Handy–Bessis bounds for a superconducting island with Josephson energy −30 cos φ − 1.6 cos 2φ − 6 sin 2φ

A superconducting island has H = 4n² + V in units of its charging energy e²/2C, with V = −30 cos φ − 1.6 cos 2φ − 6 sin 2φ. The phase φ has period 2π, and n = −i d/dφ counts Cooper pairs, with no cut-off. V has a local minimum of −33.4 at φ ≈ 0.284; a local maximum of 30.8 at φ ≈ 2.77. Bound the lowest level, E₀.

Bounds, including derived ones, are rounded outwards (lower ones down, upper ones up). Widths come from the printed numbers.

The lowest state has no node, so cₜ = ∫ψ cos tφ dφ and sₜ = ∫ψ sin tφ dφ are the moments of a positive measure. For a test function h, (H − E)h = R with
  R = −4h″ + (−30 cos φ − 1.6 cos 2φ − 6 sin 2φ − E)h.
At E = E₀, ∫Rψ dφ = 0. Taking h = cos tφ and sin tφ gives
  −0.8cₜ₊₂ − 15cₜ₊₁ + [4t² − E]cₜ − 15cₜ₋₁ − 0.8cₜ₋₂ − 3sₜ₊₂ + 3sₜ₋₂ = 0
  3cₜ₊₂ − 3cₜ₋₂ − 0.8sₜ₊₂ − 15sₜ₊₁ + [4t² − E]sₜ − 15sₜ₋₁ − 0.8sₜ₋₂ = 0
With c₀ = 1, in terms of E, c₁, s₁ and c₂,
  s₂ = (−5E − 150c₁ − 8c₂)/30
  s₃ = (−1125 + 50E + 1680c₁ − 75Ec₁ − 129s₁ − 20Es₁ − 1045c₂)/241
  c₃ = (−600 − 375E − 10672c₁ − 40Ec₁ − 840s₁ + 150Es₁ − 1200c₂)/482
  s₄ = (3876480 + 1098505E + 4820E² + 29053650c₁ + 414600Ec₁ + 2633400s₁ − 470250Es₁ + 7542808c₂ − 100738Ec₂)/348486
  c₄ = (−2250512 + 321400E − 6025E² + 9729000c₁ − 337500Ec₁ + 504000s₁ − 90000Es₁ − 1682770c₂ − 19280Ec₂)/116162

Their Toeplitz matrix must be positive. Where that fails, some h has R > 0, which the integral above forbids at E₀. At E = −28,
  h = 2.6 + cos 2φ + sin 2φ
  h″ = −4 cos 2φ − 4 sin 2φ
  R = 69 − 93 cos φ − 15 sin φ + 39.84 cos 2φ + 28.4 sin 2φ − 15 cos 3φ − 15 sin 3φ + 2.2 cos 4φ − 3.8 sin 4φ
R is positive, with minimum 0.53 at φ ≈ 0.231. As h > 0 too, the local energy E + R/h exceeds E, and E₀ > −28 (Barta).
At E = −24.6,
  h = 66.43 + 74 cos φ + 14.7 sin φ + 40 cos 2φ + 24 sin 2φ + 10 cos 3φ + 5 sin 3φ + cos 4φ + 6 sin 4φ
  h″ = −74 cos φ − 14.7 sin φ − 160 cos 2φ − 96 sin 2φ − 90 cos 3φ − 45 sin 3φ − 16 cos 4φ − 96 sin 4φ
  R = 420.178 − 602.8 cos φ − 123.82 sin φ + 238.912 cos 2φ + 278.52 sin 2φ − 24.1 cos 3φ − 380.76 sin 3φ − 21.4 cos 4φ + 317.4 sin 4φ − 8 cos 5φ − 124 sin 5φ + 17.2 cos 6φ − 7.8 sin 6φ
R is positive, with minimum 0.26 at φ ≈ 0.254. Also h > 0, so E₀ > −24.6.
At E = −23.9,
  h = −144 − 350 cos φ − 40 sin φ − 100 cos 2φ − 78 sin 2φ − 50 cos 3φ − 20 sin 3φ − cos 4φ − 20 sin 4φ
  h″ = 350 cos φ + 40 sin φ + 400 cos 2φ + 312 sin 2φ + 450 cos 3φ + 180 sin 3φ + 16 cos 4φ + 320 sin 4φ
  R = 2122.4 − 3445 cos φ + 938 sin φ + 2301.2 cos 2φ − 1335.2 sin 2φ − 1320 cos 3φ + 1354 sin 3φ + 508.1 cos 4φ − 1095.6 sin 4φ − 5 cos 5φ + 466 sin 5φ − 59.2 cos 6φ + 19 sin 6φ
R is positive, with minimum 6.7 at φ ≈ 0.665. Here h changes sign at φ ≈ −1.83 and 1.86. Kept only where h < 0, so that hR < 0, the test function is a trial state of energy below E, so E₀ < −23.9.
The table has the best bounds found as more moments are used, each with an exactly checked h. Diagonalization guides the search for E. The interval's width is relative to the first excitation energy, E₁ − E₀ ≈ 16.6.

moments up to | matrix size | E₀ | width | seconds
harmonic 2 | 3 | [−33.4, 31.1] | 3.9 | 0.02
harmonic 4 | 5 | [−26.8, −17.0] | 0.59 | 0.03
harmonic 6 | 7 | [−24.55, −24.02] | 0.032 | 0.05
harmonic 8 | 9 | [−24.315, −24.297] | 0.0011 | 0.06
harmonic 10 | 11 | [−24.30557, −24.30524] | 2.0×10⁻⁵ | 0.08
harmonic 12 | 13 | [−24.3054049, −24.3054013] | 2.2×10⁻⁷ | 0.1

E₀ is concave in the coefficient of cos φ in V, with slope ⟨cos φ⟩. The same method gives E₀ ≥ −26.041737 at −32 and E₀ ≥ −22.577981 at −28. The chords to E₀ ≤ −24.3054013 at −30 put ⟨cos φ⟩ in [0.8637, 0.8682], and diagonalization gives 0.8660.

Let E* be the lowest level for V = −30 cos φ − 1.6 cos 2φ − 3 sin 2φ. With test functions h,
  R = −4h″ + (−30 cos φ − 1.6 cos 2φ − 3 sin 2φ − E)h
  −0.8cₜ₊₂ − 15cₜ₊₁ + [4t² − E]cₜ − 15cₜ₋₁ − 0.8cₜ₋₂ − 1.5sₜ₊₂ + 1.5sₜ₋₂ = 0
  1.5cₜ₊₂ − 1.5cₜ₋₂ − 0.8sₜ₊₂ − 15sₜ₊₁ + [4t² − E]sₜ − 15sₜ₋₁ − 0.8sₜ₋₂ = 0
  s₂ = (−5E − 150c₁ − 8c₂)/15
  s₃ = (−2250 + 400E + 12360c₁ − 150Ec₁ + 159s₁ − 80Es₁ − 1610c₂)/289
  c₃ = (−1200 − 750E − 22019c₁ − 80Ec₁ − 840s₁ + 150Es₁ − 2400c₂)/289
At E = −27,
  h = 1.8 + cos 2φ
  h″ = −4 cos 2φ
  R = 47.8 − 69 cos φ + 40.12 cos 2φ − 5.4 sin 2φ − 15 cos 3φ − 0.8 cos 4φ − 1.5 sin 4φ
R is positive, with minimum 0.89 at φ ≈ 0.262. Also h > 0, so E* > −27.
At E = −15,
  h = −2 cos φ − cos 2φ − 0.2 sin 2φ
  h″ = 2 cos φ + 4 cos 2φ + 0.8 sin 2φ
  R = 31.1 − 21.4 cos φ + 6 sin φ − cos 2φ − 6.2 sin 2φ + 16.6 cos 3φ + 6 sin 3φ + 0.5 cos 4φ + 1.66 sin 4φ
R is positive, with minimum 1.4 at φ ≈ −0.805. Here h changes sign at φ ≈ −1.15 and 1.24, so E* < −15.
Moments up to harmonic 12 put E* in [−23.6727174, −23.6727166], and E* − E₀ in [0.6326839, 0.6326883].